A particle in a polyiamond of 33 triangles

·· ▼A ▲B ·· ·· ▼C ▲D ·· ·· ·· ··
▼E ▲F ▼G ▲H ▼I ▲J ▼K ▲L ·· ▲M ▼N
·· ▼O ·· ▼P ▲Q ▼R ▲S ▼T ▲U ▼V ··
·· ·· ▼W ▲X ▼Y ▲Z ▼a ▲b ▼c ·· ··
·· ·· ·· ▼d ·· ▼e ·· ▼f ▲g ·· ··

These equilateral triangles of side 1 are joined along their common edges. Bound the lowest eigenvalue λ₁ of the continuum −∇² with hard walls. Where is the particle?

Bounds are rounded outwards (lower ones down, upper ones up), and the tabulated levels μ are rounded down. Gaps come from the printed bounds.

The area is 33√3/4, so Faber–Krahn gives λ₁ ≥ 1.271. Along the three lattice directions, chord lengths ℓ are at most (5, 4, 4) in Q and Y; (4, 4, 4) in J, K, R, U, b and c; (5, 4, 3) in Z. Each chord costs at least π²/ℓ², |∇ψ|² is 2/3 of the three squared derivatives' sum, and no triangle, listed or not, has a smaller Σ1/ℓ² than the first, so λ₁ ≥ (2π²/3)(1/25 + 1/16 + 1/16) ≥ 1.085.

Crouzeix–Raviart functions are linear on each triangle and match only at edge midpoints. Their lowest level μ obeys μu = 16u − 4s, where s sums u over the other edges of an edge's two triangles. By Collatz–Wielandt, the largest s/u for any positive u on the 36 inner edges bounds μ from below:

edge | u | s | s/u ≤
AB | 4 | 13 | 3.250
BG | 13 | 4 + 15 + 26 = 45 | 3.462
CD | 9 | 30 | 3.334
DK | 30 | 9 + 57 + 40 = 106 | 3.534
EF | 6 | 15 + 6 = 21 | 3.500
FG | 15 | 13 + 6 + 6 + 26 = 51 | 3.400
FO | 6 | 6 + 15 = 21 | 3.500
GH | 26 | 13 + 15 + 30 + 32 = 90 | 3.462
HI | 30 | 26 + 32 + 48 = 106 | 3.534
HP | 32 | 26 + 30 + 55 = 111 | 3.469
IJ | 48 | 30 + 57 + 83 = 170 | 3.542
JK | 57 | 30 + 48 + 83 + 40 = 201 | 3.527
JR | 83 | 48 + 57 + 88 + 99 = 292 | 3.519
KL | 40 | 30 + 57 + 52 = 139 | 3.475
LT | 52 | 40 + 86 + 58 = 184 | 3.539
MN | 3 | 10 | 3.334
MV | 10 | 3 + 30 = 33 | 3.300
PQ | 55 | 32 + 88 + 75 = 195 | 3.546
QR | 88 | 83 + 55 + 75 + 99 = 312 | 3.546
QY | 75 | 55 + 88 + 53 + 70 = 266 | 3.547
RS | 99 | 83 + 88 + 86 + 94 = 351 | 3.546
ST | 86 | 52 + 99 + 94 + 58 = 303 | 3.524
Sa | 94 | 99 + 86 + 78 + 70 = 333 | 3.543
TU | 58 | 52 + 86 + 30 + 37 = 205 | 3.535
UV | 30 | 10 + 58 + 37 = 105 | 3.500
Uc | 37 | 58 + 30 + 40 = 128 | 3.460
WX | 21 | 53 + 21 = 74 | 3.524
XY | 53 | 75 + 21 + 21 + 70 = 187 | 3.529
Xd | 21 | 21 + 53 = 74 | 3.524
YZ | 70 | 75 + 53 + 78 + 42 = 248 | 3.543
Za | 78 | 94 + 70 + 42 + 70 = 276 | 3.539
Ze | 42 | 70 + 78 = 148 | 3.524
ab | 70 | 94 + 78 + 40 + 34 = 246 | 3.515
bc | 40 | 37 + 70 + 34 = 141 | 3.525
bf | 34 | 70 + 40 + 10 = 120 | 3.530
fg | 10 | 34 | 3.400

So μ ≥ 16 − 4×266/75 = 136/75, from QY. Liu's bound 1/λ₁ ≤ 1/μ + (0.1893h)² allows for what such functions miss on triangles of side h. With h = 1 it gives λ₁ ≥ 1.702. From above, take a continuous piecewise linear ψ with these values on the lattice with h = 1/2, where dots lie on the wall:

     ·   ·   ·       ·   ·   ·
       ·   0   ·       ·   1   ·
 ·   ·   ·   1   ·   ·   ·   4   ·       ·   ·   ·
   ·   0   1   3   6   9  11   8   ·   ·   0   ·
     ·   0   ·   6  13  17  16  10   ·   1   ·
       ·   ·   ·   9  17  20  17  10   3   ·
         ·   ·   ·  11  17  18  13   7   ·
           ·   1   5  10  12  10   7   ·
             ·   1   ·   4   ·   3   ·
               ·   ·   ·   ·   ·   1   ·
                 ·       ·       ·   ·   ·

With Σψ² = 3747 and Σψψ′ = 9528 over neighbouring pairs, λ₁ ≤ 32(11241 − 9528)/(11241 + 9528) ≤ 2.640. On finer meshes, the same two methods give:

h | edges | μ | lower | upper | gap/upper | time
1/2 | 171 | 2.15483 | 2.114 | 2.625 | 19% | 10 ms
1/4 | 738 | 2.2699 | 2.258 | 2.452 | 7.9% | 30 ms
1/8 | 3060 | 2.3176 | 2.314 | 2.392 | 3.3% | 70 ms
1/16 | 12456 | 2.337 | 2.336 | 2.369 | 1.4% | 0.7 s (also bounding λ₂ to λ₅)

Given λ₂ ≥ 5.23 from the last mesh, Lehmann–Goerisch with 3781 quartic functions narrows this to 2.35239 ≤ λ₁ ≤ 2.35253.

From the largest down, the probabilities in the best trial state, and in brackets those of the Crouzeix–Raviart eigenvector at h = 1 (both uncertified), are S 17.1% (14.1%), R 16.4% (13.3%), a 10.1% (10.8%), Q 9.0% (9.1%), T 8.5% (7.1%), J 8.0% (6.6%), Y 5.1% (7.4%), Z 5.0% (7.0%), K 3.5% (3.0%), b 3.1% (4.0%), U 2.8% (2.9%), L 2.8% (2.2%) and the other 21 together 8.6% (12.5%).